BHe⁶⁺ at a bond length of 5, 5dπ state: a lower bound for an excited state, by cutting at its nodes

An electron moves around two fixed nuclei on the z axis: A, of charge 5, at z = −2.5, and B, of charge 2, at z = 2.5. The boron nucleus is A, not B. The electron's distances are a from A and b from B. In atomic units, without the constant Coulomb energy between A and B,
  H = −∇²/2 + V, with V = −5/a − 2/b.
Use the prolate spheroidal coordinates λ = (a + b)/5 and μ = (a − b)/5, and let p = λ² − μ², so that λ ≥ 1, −1 ≤ μ ≤ 1 and V = 6μ/(5p) − 14λ/(5p). The eigenfunctions with angular momentum 1 about the axis can be taken to be (x + iy) times a function of λ times a function of μ. E is the energy of the one with two nodes in λ and one node in μ, named here by its united-atom limit. Numerically, E ≈ −0.777272 (computed). The task is to prove E ≥ −0.778 without a basis set.

With the factor x + iy taken out, 12.5p(H + 0.778) acts as the sum of
  L = −(λ² − 1)∂²/∂λ² − 4λ∂/∂λ + 9.725λ² − 35λ and
  M = −(1 − μ²)∂²/∂μ² + 4μ∂/∂μ + 15μ − 9.725μ².
Let F be L's eigenvalue with two nodes, and G be M's with one node. If −0.778 is replaced by a higher energy, F + G falls, because p > 0, and it vanishes at E. So the claim is that F + G ≥ 0. Numerically F ≈ −0.1532 and G ≈ 0.1921, so the two lower bounds can afford to lose 0.0389 between them.

To bound an eigenvalue with n nodes, cut the range at any n points. Vanishing there is n conditions, so by the min–max principle the eigenvalue is at least the lowest of the pieces' own lowest eigenvalues, for functions that vanish at the cuts. Nothing is lost if the cuts are at the true nodes. By Barta's inequality, a piece's lowest eigenvalue is at least the infimum of w = Lφ/φ, or Mφ/φ, for any smooth φ that is positive inside it. Take φ to be exp(−S) times a factor that vanishes at the cuts, with separate coefficients in S on each piece. Each round works on one variable, and first tries moving its cuts, if any are free to move. If there are none, or that wins back too little of the loss, it adds a term instead. The terms to try are drawn at random from a short list, with some constants sized from the computed mean of λ on its outermost piece. They are judged by the total over the pieces, since moving the cuts can share out a gain. Optimized values are only computed. The losses come from the printed numbers, as does the final percentage, which is rounded up.

A hydrogen-like 5d orbital with this energy has its radial nodes at r ≈ 1.75 and 3.87. At that distance from the axis in the midplane, λ = √(1 + 0.16r²), so first cut at λ = 1.2 and 1.8. With only λ in S, some piece has no bound (computed), so include ln(λ) too.
On 1 ≤ λ ≤ 1.2, with φ = (1.2 − λ) exp(−αλ − β ln(λ)),
  w = −β(λ² − 1)/λ² + 4β + (4α − 35)λ + 9.725λ² − 2β(λ² − 1)/(λ(1.2 − λ)) − 2α(λ² − 1)/(1.2 − λ) + 4λ/(1.2 − λ) − (β/λ + α)²(λ² − 1).
The best choice is α ≈ 8.01 and β ≈ −3.30, for which inf w ≈ 13.6.
On 1.2 ≤ λ ≤ 1.8, with φ = (1.8 − λ)(λ − 1.2) exp(−αλ − β ln(λ)),
  w = −β(λ² − 1)/λ² + 4β + (4α − 35)λ + 9.725λ² + 2β(3 − 2λ)(λ² − 1)/(λ(1.8 − λ)(λ − 1.2)) − (2 + 12λ − 10λ²)/((1.8 − λ)(λ − 1.2)) + 2α(3 − 2λ)(λ² − 1)/((1.8 − λ)(λ − 1.2)) − (β/λ + α)²(λ² − 1).
The best choice is α ≈ 1.04 and β ≈ 3.30, for which inf w ≈ 1.6.
On λ ≥ 1.8, with φ = (λ − 1.8) exp(−αλ − β ln(λ)),
  w = −β(λ² − 1)/λ² + 4β + (4α − 35)λ + 9.725λ² + 2β(λ² − 1)/(λ(λ − 1.8)) + 2α(λ² − 1)/(λ − 1.8) − 4λ/(λ − 1.8) − (β/λ + α)²(λ² − 1).
The best choice is α ≈ 3.10 and β ≈ −2.42, for which inf w ≈ −9.5.

First cut μ at the node of the united atom's spherical harmonic, μ = 0.
On −1 ≤ μ ≤ 0, with φ = −μ exp(−αμ),
  w = 2α(1 − μ²)/μ + 4 − α²(1 − μ²) + (15 − 4α)μ − 9.725μ².
The best choice is α ≈ 0.000, for which inf w ≈ −20.7.
On 0 ≤ μ ≤ 1, with φ = μ exp(−αμ),
  w = 2α(1 − μ²)/μ + 4 − α²(1 − μ²) + (15 − 4α)μ − 9.725μ².
The best choice is α ≈ 0.212, for which inf w ≈ 8.4.

Round 1. The bounds lose 9.3 on F and 21 on G, so work on G. The lowest piece is −1 ≤ μ ≤ 0. A piece's level rises as it shrinks, so adjust the cut numerically, towards equal bounds. Rounded, the new cut is at μ = −0.68, and inf w on the pieces is −2.11 and −2.46.

Round 2. The bounds lose 9.3 on F and 2.7 on G, so work on F. The lowest piece is λ ≥ 1.8. A piece's level rises as it shrinks, so adjust the cuts numerically, towards equal bounds. Rounded, the new cuts are at λ = 1.32 and 2.107, and inf w on the pieces is −0.70, −0.67 and −0.67.

Round 3. The bounds lose 0.55 on F and 2.7 on G, so work on G. An attempt to move the cut gains little. The piece whose bound is furthest below its own computed level is −0.68 ≤ μ ≤ 1, where the best S is about 2.53μ, for which w is 0.0, 0.9, 0.9, 0.1 and −1.8 at μ = −0.6, −0.2, 0.2, 0.5 and 0.9. Try another term in S:
  term | inf w on each piece
  μ³ | −1.50, −1.09
  ln(2 − μ) | −1.48, 0.63
  ln(2 + μ) | −1.51, 0.03
Keep ln(2 − μ), which has the highest total, so that S = αμ + β ln(2 − μ).

Round 4. The bounds lose 0.55 on F and 1.7 on G, so work on G. The lowest piece is −1 ≤ μ ≤ −0.68. A piece's level rises as it shrinks, so adjust the cut numerically, towards equal bounds. Rounded, the new cut is at μ = −0.7044, and inf w on the pieces is 0.1665 and 0.1655.

Round 5. The bounds lose 0.55 on F and 0.027 on G, so work on F. An attempt to move the cuts gains little. The piece whose bound is furthest below its own computed level is λ ≥ 2.107, where the best S is about 3.118λ − 3.12 ln(λ), for which w is 22.16, 0.76, −0.32, 4.72 and 15.43 at λ = 2.2, 2.5, 3.1, 4.6 and 7.6. Try another term in S:
  term | inf w on each piece
  ln(1 + λ) | −0.63, −0.64, 0.49
  1/(5 + λ) | −0.63, −0.64, 0.48
  λ³ | −0.63, −0.65, −0.67
  1/(1 + λ) | −0.63, −0.64, 0.41
  ln(5 + λ) | −0.63, −0.65, 0.45
On the unbounded piece, λ² or λ³ would send w to −∞, so neither is ever used there, and the last entry in such a row is just the old bound.
Keep ln(1 + λ), which has the highest total, so that S = αλ + β ln(λ) + γ ln(1 + λ).

Round 6. The bounds lose 0.49 on F and 0.027 on G, so work on F. The lowest piece is 1.32 ≤ λ ≤ 2.107. A piece's level rises as it shrinks, so adjust the cuts numerically, towards equal bounds. Rounded, the new cuts are at λ = 1.3145 and 2.0874, and inf w on the pieces is −0.204, −0.204 and −0.203.

Round 7. The bounds lose 0.051 on F and 0.027 on G, so work on F. An attempt to move the cuts gains little. The piece whose bound is furthest below its own computed level is λ ≥ 2.0874, where the best S is about 2.37519λ − 14.13 ln(λ) + 17.7 ln(1 + λ), for which w is 46.608, −0.123, −0.137, 2.011 and 43.151 at λ = 2.1, 2.4, 3, 4.6 and 7.5. Try another term in S:
  term | inf w on each piece
  1/(5 + λ) | −0.199, −0.203, −0.096
  ln(5 + λ) | −0.199, −0.203, −0.179
  1/(1 + λ) | −0.199, −0.203, −0.154
Keep 1/(5 + λ), which has the highest total, so that S = αλ + β ln(λ) + γ ln(1 + λ) + δ/(5 + λ).

Round 8. The bounds lose 0.050 on F and 0.027 on G, so work on F. The lowest piece is 1.3145 ≤ λ ≤ 2.0874. A piece's level rises as it shrinks, so adjust the cuts numerically, towards equal bounds. Rounded, the new cuts are at λ = 1.31401 and 2.0856, and inf w on the pieces is −0.1601, −0.1602 and −0.1600.

Round 9. The bounds lose 0.0070 on F and 0.027 on G, so work on G. An attempt to move the cut gains little. The piece whose bound is furthest below its own computed level is −0.7044 ≤ μ ≤ 1, where the best S is about 3.3803μ + 1.525 ln(2 − μ), for which w is 0.329, 0.169, 0.218, 0.247 and 0.166 at μ = −0.6, −0.2, 0.1, 0.5 and 0.9. Try another term in S:
  term | inf w on each piece
  ln(1 + μ²) | 0.1673, 0.1840
  1/(2 − μ) | 0.1673, 0.1964
  μ² | 0.1672, 0.1984
  μ³ | 0.1672, 0.1917
Keep μ², which has the highest total, so that S = αμ + β ln(2 − μ) + γμ².

The bounds are now about −0.1602 and 0.1672, whose sum is safely positive. So it is enough to prove F ≥ −0.164 and G ≥ 0.164. On each piece, try subsets of the terms, and keep the fewest that leave room for rounding. Round their coefficients one at a time, optimizing the rest again. With these rounded coefficients, each piece's inequality is one for a polynomial on an interval, and is proved by Bernstein subdivision:
  1 ≤ λ ≤ 1.31401: φ = (1.31401 − λ) exp(−S) with S = 20.857λ − 12.93 ln(λ) + 157 ln(1 + λ) + 3000/(5 + λ) gives w ≥ −0.164
  1.31401 ≤ λ ≤ 2.0856: φ = (2.0856 − λ)(λ − 1.31401) exp(−S) with S = 3.137λ − 2.7 ln(1 + λ) − 14/(5 + λ) gives w ≥ −0.164
  λ ≥ 2.0856: φ = (λ − 2.0856) exp(−S) with S = −2.2137λ − 55.56 ln(λ) + 191.3 ln(1 + λ) + 1600/(5 + λ) gives w ≥ −0.164
  −1 ≤ μ ≤ −0.7044: φ = (−0.7044 − μ) exp(−S) with S = 3.2399μ + 1.2 ln(2 − μ) gives w ≥ 0.164
  −0.7044 ≤ μ ≤ 1: φ = (0.7044 + μ) exp(−S) with S = 3.376μ + 1.52 ln(2 − μ) gives w ≥ 0.164
Hence F + G ≥ 0, and E ≥ −0.778, which is within 0.094% of the computed E.